Building a superpotential for the log-cosh potential, one function at a time

In the continuum in three dimensions, H = −∇² + V(r) (ħ = 1, mass ½), with V(r) = 0.5 ln(cosh(r)). Bound the lowest level E with ℓ = 0 and with ℓ = 1 by factorizing H. Errors are relative to the kinetic energy.

Bounds are rounded outwards (lower ones down, upper ones up). Errors come from the printed numbers, unless stated otherwise.

For ℓ = 0 and any φ(r), let A = d/dr − 1/r + φ. On reduced radial functions H = A†A + L, where L = V + φ′ + 2φ/r − φ², so E ≥ inf L (Barta), as A†A ≥ 0. If the solution of Au = 0 has a finite norm and energy, it gives the upper bound ⟨L⟩. Maximizing inf L is a convex problem. Of 32 candidate terms, each step adds the one that does best and can be rounded and proved in interval arithmetic, with near ties going to the shorter formula. A few of the others, picked by rank, are compared with it, using unrounded and uncertified optima. The tables give each step's bounds, L at a few radii, and the time to round and prove the lower bound. Errors are measured from the middle of the node count's interval.

1. Alone, r/(25 + r²) leaves an error of 6.8%. Using r e^(−0.04r²) instead would make it 1.5 times as large, and using r/√(25 + r²) instead would make it 1.9 times as large. With φ = 9.4r/(25 + r²), L = 0.5 ln(cosh(r)) + 28.2/(25 + r²) − 107.16r²/(25 + r²)² ≥ 1.121, tightest at r ≈ 2.3. Here u = r (25 + r²)^(−4.7).
2. Adding r e^(−0.04r²) removes 69% of the error. That gain would be 36% as large with r/√(25 + r²), 3.4% with 1/√r and 3.0% with a constant. With φ = 22.2r/(25 + r²) − 0.507r e^(−0.04r²), L = 0.5 ln(cosh(r)) − 1.521e^(−0.04r²) + 0.04056r²e^(−0.04r²) − 0.257049r²e^(−0.08r²) + 66.6/(25 + r²) + 22.5108r²e^(−0.04r²)/(25 + r²) − 537.24r²/(25 + r²)² ≥ 1.143, tightest at r ≈ 0 and 2.3. Here u = r (25 + r²)^(−11.1) exp(−6.3375e^(−0.04r²)).
3. Adding e^(−2r) removes 16% of the error. That gain would be 98% as large with r e^(−r²), 81% with 1/√r and 68% with r/√(0.25 + r²). With φ = 22.3r/(25 + r²) − 0.514r e^(−0.04r²) + 0.008e^(−2r), φ′ = −22.3(5 + r)(r − 5)/(25 + r²)² + 0.02056(2r² − 25)e^(−0.04r²) − 0.016e^(−2r) and L ≥ 1.1446, tightest at r ≈ 0.58 and 2.1.

A validated node count gives 1.1530961 < E < 1.1530962, with a kinetic energy near 0.474.
step | lower | error | upper | error | L(0.3) | L(1.1) | L(1.9) | L(2.9) | L(5) | time
1 | 1.121 | 6.8% | 1.1610 | 1.7% | 1.131 | 1.143 | 1.128 | 1.142 | 1.646 | 10 ms
2 | 1.143 | 2.1% | 1.153169 | 0.015% | 1.145 | 1.156 | 1.146 | 1.152 | 1.197 | 40 ms
3 | 1.1446 | 1.8% | 1.15325 | 0.032% | 1.1561 | 1.1495 | 1.1455 | 1.1584 | 1.2063 | 70 ms

Refitting without one term multiplies the final unrounded error by 5.5 (r/(25 + r²)), 3.5 (r e^(−0.04r²)) and 1.2 (e^(−2r)). At step 3 the dual optimum (uncertified), the lowest-energy distribution that these terms can't rule out, puts probabilities 0.099, 0.889 and 0.012 at r ≈ 0.580, 2.12 and 6.62. Its ⟨r⟩ ≈ 2.02 and ⟨V⟩ ≈ 0.684 compare with the true 2.00 and 0.679.

For ℓ = 1, L = V + φ′ + 4φ/r − φ².

1. Alone, r e^(−0.1r) leaves an error of 2.0%. Using r/√(25 + r²) instead would make it 3.5 times as large, and using r/(25 + r²) instead would make it 5.3 times as large. With φ = 0.38r e^(−0.1r), L = 0.5 ln(cosh(r)) + 1.9e^(−0.1r) − 0.038r e^(−0.1r) − 0.1444r²e^(−0.2r) ≥ 1.764, tightest at r ≈ 2.8.
2. Adding r e^(−0.04r²) removes 81% of the error. That gain would be 89% as large with r/(25 + r²). With φ = 0.43r e^(−0.1r) − 0.0467r e^(−0.04r²), L = 0.5 ln(cosh(r)) + 2.15e^(−0.1r) − 0.043r e^(−0.1r) − 0.1849r²e^(−0.2r) − 0.2335e^(−0.04r²) + 0.003736r²e^(−0.04r²) + 0.040162r²e^(−0.02r(5 + 2r)) − 0.00218089r²e^(−0.08r²) ≥ 1.7753, tightest at r ≈ 1.7 and 3.7.
3. Adding r/(25 + r²) removes 58% of the error. That gain would be 43% as large with r e^(−0.01r²). With φ = 0.38r e^(−0.1r) − 0.118r e^(−0.04r²) + 2.965r/(25 + r²), φ′ = 0.038(10 − r)e^(−0.1r) + 0.00472(2r² − 25)e^(−0.04r²) − 2.965(5 + r)(r − 5)/(25 + r²)² and L ≥ 1.7768, tightest at r ≈ 2.1 and 4.1.

A validated node count gives 1.77787 < E < 1.77788, with a kinetic energy near 0.699.
step | lower | error | upper | error | L(0.8) | L(1.8) | L(2.8) | L(3.8) | L(6) | time
1 | 1.764 | 2.0% | u ∉ L² | – | 1.792 | 1.770 | 1.764 | 1.779 | 2.005 | 10 ms
2 | 1.7753 | 0.37% | u ∉ L² | – | 1.7940 | 1.7757 | 1.7767 | 1.7755 | 1.8470 | 30 ms
3 | 1.7768 | 0.15% | not found | – | 1.7954 | 1.7771 | 1.7770 | 1.7770 | 1.8063 | 50 ms